Bose–Bose mixture on the plane of coupled ladders at filling 3/4 + 1/4

Each site of the infinite plane of coupled ladders (a square lattice whose horizontal bonds are, column by column, rungs and links) holds any number of bosons a and b, with n = n_a + n_b. A site has 2 leg bonds, 1 rung bond and 1 link bond.
H = −Σ_leg K_ij − 3 Σ_rung K_ij − ½ Σ_link K_ij + Σ u_i, with K_ij = a_i†a_j + b_i†b_j + h.c. and u = (5/2)n_a(n_a − 1) + 5n_b(n_b − 1) + (15/4)n_a n_b.
Bound e, the lowest energy per site at mean density ⟨n_a⟩ = 3/4 and ⟨n_b⟩ = 1/4.

Bounds and percentage ranges are rounded outwards (lower ends down, upper ends up). Gaps and other percentages come from the printed numbers.

Anderson's bound writes H as a sum of overlapping cluster Hamiltonians h, each at least its lowest level. A chemical potential handles the density: replacing u by v = u + 1.5n_a + 2n_b shifts e by 1.625. Each h conserves N = Σ n, so small N can be diagonalized (levels at or near the minimum are rounded down, to certified floors). For the tail of large N, h is bounded by a sum of one-site floors, since ±K_ij ≤ n_i + n_j, and minimizing over the composition gives u ≥ (115/48)n² − (5/2)n_a − 5n_b. Of the coefficients of n_a and n_b, the lower is used for n.
A leg bond has h = −K₁₂ + (2/11)(v₁ + v₂). On |a, b⟩, |ab, 0⟩ (symmetrized) it is [7/11, −2; −2, 29/22]. For N = 0…6 the lowest levels, with their (N_a, N_b), are 0, −0.727 (1, 0), −1.0516 (1, 1), −1.046 (2, 1), −0.604 (3, 1), 0.279 (4, 1), 1.607 (5, 1). For whole n the floor is (115/264)n² − (17/11)n ≥ 2n − 238/33 on each end, so h ≥ 2N − 476/33, which is at least −0.4243 from N = 7 on.
A rung bond has 3 times the h of a leg bond.
A link bond has 1/2 times the h of a leg bond.
So e ≥ −1.625 − 1.0516 + 1/2 × (−3.1548) + 1/2 × (−0.5258) ≥ −4.517.

Trial states bound e from above. The best Gutzwiller product of one-site states that was found has probabilities P(0), P(1), … ≈ 0.274, 0.489, 0.204, 0.031, 0.002, <0.001, … with |⟨a⟩| = 0.84 and |⟨b⟩| = 0.48. From its unrounded amplitudes, on-site energy 1.442 and hopping −5.126 give e ≤ −3.684. Products of clusters of 2 sites, holding all the rung bonds, give −3.771.

In the table, a cluster's bonds first have equal weights within a class, each with its share of its ends. Then each u, n_a, n_b and bond gets its own weight. The chemical potential is optimized for every entry. Sectors up to the listed N (lower for a row's smaller clusters) are certified one by one, on symmetric states, which hold the lowest level by Perron–Frobenius. Gaps from the reweighted bounds to −3.771 are relative to T = 5.12, the size of the hopping energy in the cluster product.
clusters | sites | N ≤ | states in the largest sector | e ≥ (equal) | e ≥ (reweighted) | gap | seconds
bonds | 2, 2, 2 | 18 | 50 | −4.517 | −4.517 | 15% | 2
pairs of adjacent bonds of one class + rung bonds + link bonds | 3, 2, 2 | 11 | 300 | −4.428 | −4.404 | 12% | 1
4-rings | 4, 4 | 14 | 3600 | −4.177 | −4.158 | 7.6% | 10

Once averaged over the lattice's symmetries, a state has the same ⟨n⟩, ⟨u⟩ and ⟨K⟩ throughout each class, and reweighting exploits that. The optimum of the equally weighted 4-rings has these uncertified averages:
part | averages | its best share of the class's u or K
α: 4 sites of degree 2 | ⟨n⟩ = 1.00, ⟨u⟩ = 1.100 | 0.86
2 leg bonds α–α | ⟨K⟩ = 1.84 | 0.86
2 rung bonds α–α | ⟨K⟩ = 1.95 | 1.00
β: 4 sites of degree 2 | ⟨n⟩ = 1.00, ⟨u⟩ = 1.121 | 0.14
2 leg bonds β–β | ⟨K⟩ = 1.94 | 0.14
2 link bonds β–β | ⟨K⟩ = 1.88 | 1.00
After reweighting, ⟨u⟩ = 1.126 on sites, ⟨K⟩ = 1.89 on leg bonds, ⟨K⟩ = 1.94 on rung bonds and ⟨K⟩ = 1.94 on link bonds. Leaving the weights of n, of u or of the bonds unoptimized gives −4.159, −4.167 or −4.177. With all weights free, also making equivalent sites agree on every P(n) up to n = 4 adds nothing visible. Thus −4.158 ≤ e ≤ −3.771, and the Gutzwiller bound is too high by 1.6% to 9.3% of T.

With the hopping scaled by s, using reweighted pairs of adjacent bonds of one class + rung bonds + link bonds:
s | e ≥ | Gutzwiller e ≤
1/4 | −0.615 | −0.218
1/2 | −1.789 | −1.227
3/4 | −3.079 | −2.422
5/4 | −5.745 | −4.979
3/2 | −7.093 | −6.294
2 | −9.802 | −8.960
As e is concave in s, the true hopping energy at s = 1 is at least (−9.802 + 3.771)/1 = −6.031 and at most (−3.771 + 0.615)/0.75 = −4.208.